Electrons at fillings 1/6, 3/10 and 1/2 of the n = 3 Landau level, with Yukawa repulsion

Spin-polarized electrons on the infinite plane are confined to the n = 3 Landau level, with ν particles per flux quantum. Lengths are in magnetic lengths ℓ, and energies in e²/ℓ. The pair potential is v(r) = exp(−0.5r)/r, with transform v̂(k) = 2π/√(k² + 0.25). The level's form factor is F = 1 − (3/2)x + (3/8)x² − (1/48)x³, with x = k². We bound ε, the least interaction energy per particle less the uniform mean field, in this projected model.

Bounds are rounded outwards: lower ones and their terms down, and upper ones (the trial states' energies) up. Gaps and percentages come from the printed numbers.

The guiding centres Rⱼ have a structure factor s = ⟨|Σⱼ exp(ik·Rⱼ)|²⟩/N ≥ 0, averaged over angles and without the mean density's peak. Write x = k² and [f] = ∫s f exp(−x/2) dx. A particle has on average aₘ = 2ν − 2(−1)ᵐ + [Lₘ] ≥ 0 partners of relative angular momentum m, with Laguerre's Lₘ(x). The statistics make aₘ = 0 for even m. With U = (1 − (3/2)x + (3/8)x² − (1/48)x³)² v̂/(4π), ε = ε₀ + [U]/2, where ε₀ = −½∫U exp(−x/2) dx = −0.22912, rounded down. Since s ≥ 0, any W ≤ U has [W] ≤ [U]. A certificate is a W whose moment the constraints bound from below. Interval arithmetic proves each inequality for all x > 0.

Those are the pair constraints. For three-fermion operators O, ⟨O†O + OO†⟩ ≥ 0 gives matrix conditions on the same unknowns. T2 is for a pair with odd m and a hole with angular momentum j about it, up to some m + j. Its diagonal is aₘ/4 + [ψ] ≥ 1, where ψ = 2(i!/(i + l)!) xˡ Lᵢ⁽ˡ⁾(x)² exp(−x/2), i = min(m, j) and l = |m − j|. T1 is for three particles, up to some total angular momentum, and starts with 3a₁ + a₃ ≥ 16 − 16/(3ν).

ν = 1/6.
W = 0.068L₀ + 0.0293L₂ + 0.0078L₃ + 0.033L₄ + 0.0178L₅ + 0.0484L₆ + 0.0104L₇ = 0.2147 − 0.6662x + 1.3731x²/2 − 1.6498x³/6 + 1.212x⁴/24 − 0.5266x⁵/120 + 0.1212x⁶/720 − 0.0104x⁷/5040 ≤ U

x | 0.5 | 0.9 | 2 | 4 | 7 | 9.7 | 15
U | 0.0672 | 0.0018 | 0.1481 | 0.0269 | 0.5552 | 1.172 | 7.083
W | 0.0219 | 0.0014 | 0.1068 | 0.0269 | 0.4793 | 1.171 | 5.710

So [W] = 0.2854 − 0.4294ν + 0.0078a₃ + 0.0178a₅ + 0.0104a₇, and ε ≥ −0.22912 + 0.10691 = −0.12221.

ν = 3/10. Use T2 for m = 3 and j = 0, with ψ = (1/3)x³ exp(−x/2). The optimum with pair constraints alone violates it, with a₃/4 + [ψ] = 0.857.
W = 0.0501L₀ + 0.0277L₂ + 0.00095L₃ + 0.0248L₄ + 0.0094L₅ + 0.0428L₆ + 0.0072L₇ + 0.0038ψ = 0.16295 − 0.51165x + 1.06655x²/2 − 1.30215x³/6 + 0.9658x⁴/24 − 0.4174x⁵/120 + 0.0932x⁶/720 − 0.0072x⁷/5040 + 0.0038ψ ≤ U

x | 0.5 | 0.9 | 2 | 4.7 | 7 | 10.6 | 15
U | 0.0672 | 0.0018 | 0.1481 | 0.0011 | 0.5552 | 0.8906 | 7.083
W | 0.0158 | 0.0012 | 0.0809 | 0.0008 | 0.4978 | 0.8868 | 6.261

So [W] = 0.2595 − 0.3259ν + 0.0094a₅ + 0.0072a₇ + 0.0038(a₃/4 + [ψ] − 1), and ε ≥ −0.22912 + 0.08086 = −0.14826.

ν = 1/2. Use T2 for m = 5 and j = 1, with ψ = (1/60)x⁴(5 − x)² exp(−x/2). The optimum with pair constraints alone violates it, with a₅/4 + [ψ] = 0.376.
W = 0.0382L₀ + 0.025L₂ + 0.0191L₄ + 0.00225L₅ + 0.0382L₆ + 0.0049L₇ + 0.009ψ = 0.12765 − 0.40115x + 0.838x²/2 − 1.0344x³/6 + 0.77485x⁴/24 − 0.33435x⁵/120 + 0.0725x⁶/720 − 0.0049x⁷/5040 + 0.009ψ ≤ U

x | 0.5 | 0.8 | 2 | 4.9 | 7 | 11.4 | 15
U | 0.0672 | 0.0004 | 0.1481 | 0.0091 | 0.5552 | 0.4587 | 7.083
W | 0.0124 | −0.0003 | 0.0638 | 0.0088 | 0.4956 | 0.4499 | 6.455

So [W] = 0.2357 − 0.2553ν + 0.0049a₇ + 0.009(a₅/4 + [ψ] − 1), and ε ≥ −0.22912 + 0.05402 = −0.17510.

Upper bounds come from Hartree–Fock states. Uniform occupation gives νε₀, and each density wave adds its direct energy less its exchange. Laughlin's 1/p state has aₘ = 0 for m < p, so its energy is at most the largest that the constraints then allow. Each crystal starts as named and is iterated towards self-consistency, which changes its pattern where marked.

State | ν = 1/6 | ν = 3/10 | ν = 1/2
uniform occupation | −0.0381 | −0.0687 | −0.1145
stripes | −0.0864 (period 6.9) | −0.1194 (period 7) | −0.1548 (period 7.2)
triangular Wigner crystal | −0.0902 | −0.0935 | −0.1417
triangular crystal of 2-particle bubbles | −0.0939 | −0.1172 | −0.1340
triangular crystal of 3-particle bubbles | −0.0647 | −0.1259 | −0.1451
triangular crystal of 4-particle bubbles | −0.0931 (relaxed to another pattern) | −0.1147 | −0.1514
Laughlin fluid | 0.0323 (1/5 with quasiholes) | −0.0261 (1/3 with quasiholes) | –
triangular crystal of 5-particle bubbles | – | −0.0946 | −0.1510
domains of Laughlin's 1/3 and 2/3 | – | – | −0.0605

Optimized lower bounds follow, first from the pair constraints up to a given m, and last with one group of them left out.

Constraints | ν = 1/6 | ν = 3/10 | ν = 1/2 | Time
s ≥ 0 alone | −0.2292 | −0.2292 | −0.2292 | –
m ≤ 1 | −0.2292 | −0.2292 | −0.2292 | 0.05 s
m ≤ 3 | −0.2292 | −0.2292 | −0.2292 | 0.05 s
m ≤ 5 | −0.2292 | −0.2292 | −0.2292 | 0.05 s
m ≤ 7 | −0.1221 | −0.1482 | −0.1776 | 0.09 s
m ≤ 11 | −0.1104 | −0.1451 | −0.1771 | 0.08 s
m ≤ 15 | −0.1104 | −0.1449 | −0.1771 | 0.1 s
m ≤ 19 | −0.1103 | −0.1449 | −0.1770 | 0.1 s
pairs and T1 to 15 | −0.1103 | −0.1449 | −0.1662 | 0.2 s
pairs and T2 to 4 | −0.1103 | −0.1444 | −0.1770 | 0.1 s
pairs and T2 to 10 | −0.1102 | −0.1402 | −0.1671 | 0.4 s
pairs and T1 to 15 and T2 to 16 | −0.1098 | −0.1393 | −0.1646 | 1.4 s
m ≤ 19 without the statistics' zeros | −0.1103 | −0.1451 | −0.1774 | –
m ≤ 19 without aₘ ≥ 0 | −0.1425 | −0.1564 | −0.1772 | –

With gaps relative to the best trial state's gain over uniform occupation:
At ν = 1/6, −0.1098 ≤ ε ≤ −0.0939 (28%); T1 and T2 close 3.0% of the gap that pairs leave.
At ν = 3/10, −0.1393 ≤ ε ≤ −0.1259 (23%); T1 and T2 close 29% of the gap that pairs leave.
At ν = 1/2, −0.1646 ≤ ε ≤ −0.1548 (24%); T1 and T2 close 56% of the gap that pairs leave.

The first amplitudes at the relaxations' optima are uncertified, and 0 means under 0.0005.

m | 1 | 3 | 5 | 7
pseudopotential Vₘ | 0.0941 | 0.0795 | 0.0742 | 0.0527
ν = 1/6: aₘ with pair constraints | 0.32 | 0 | 0 | 0
with T1 and T2 | 0.30 | 0 | 0 | 0
in the best trial state | 1.00 | 0 | 0.005 | 0.03
ν = 3/10: aₘ with pair constraints | 1.72 | 0 | 0 | 0
with T1 and T2 | 1.43 | 0.35 | 0 | 0
in the best trial state | 1.50 | 0.54 | 0.23 | 0.62
ν = 1/2: aₘ with pair constraints | 1.70 | 2.80 | 0.12 | 0
with T1 and T2 | 2.05 | 1.56 | 1.26 | 0.89
in the best trial state | 2.23 | 1.44 | 1.34 | 1.63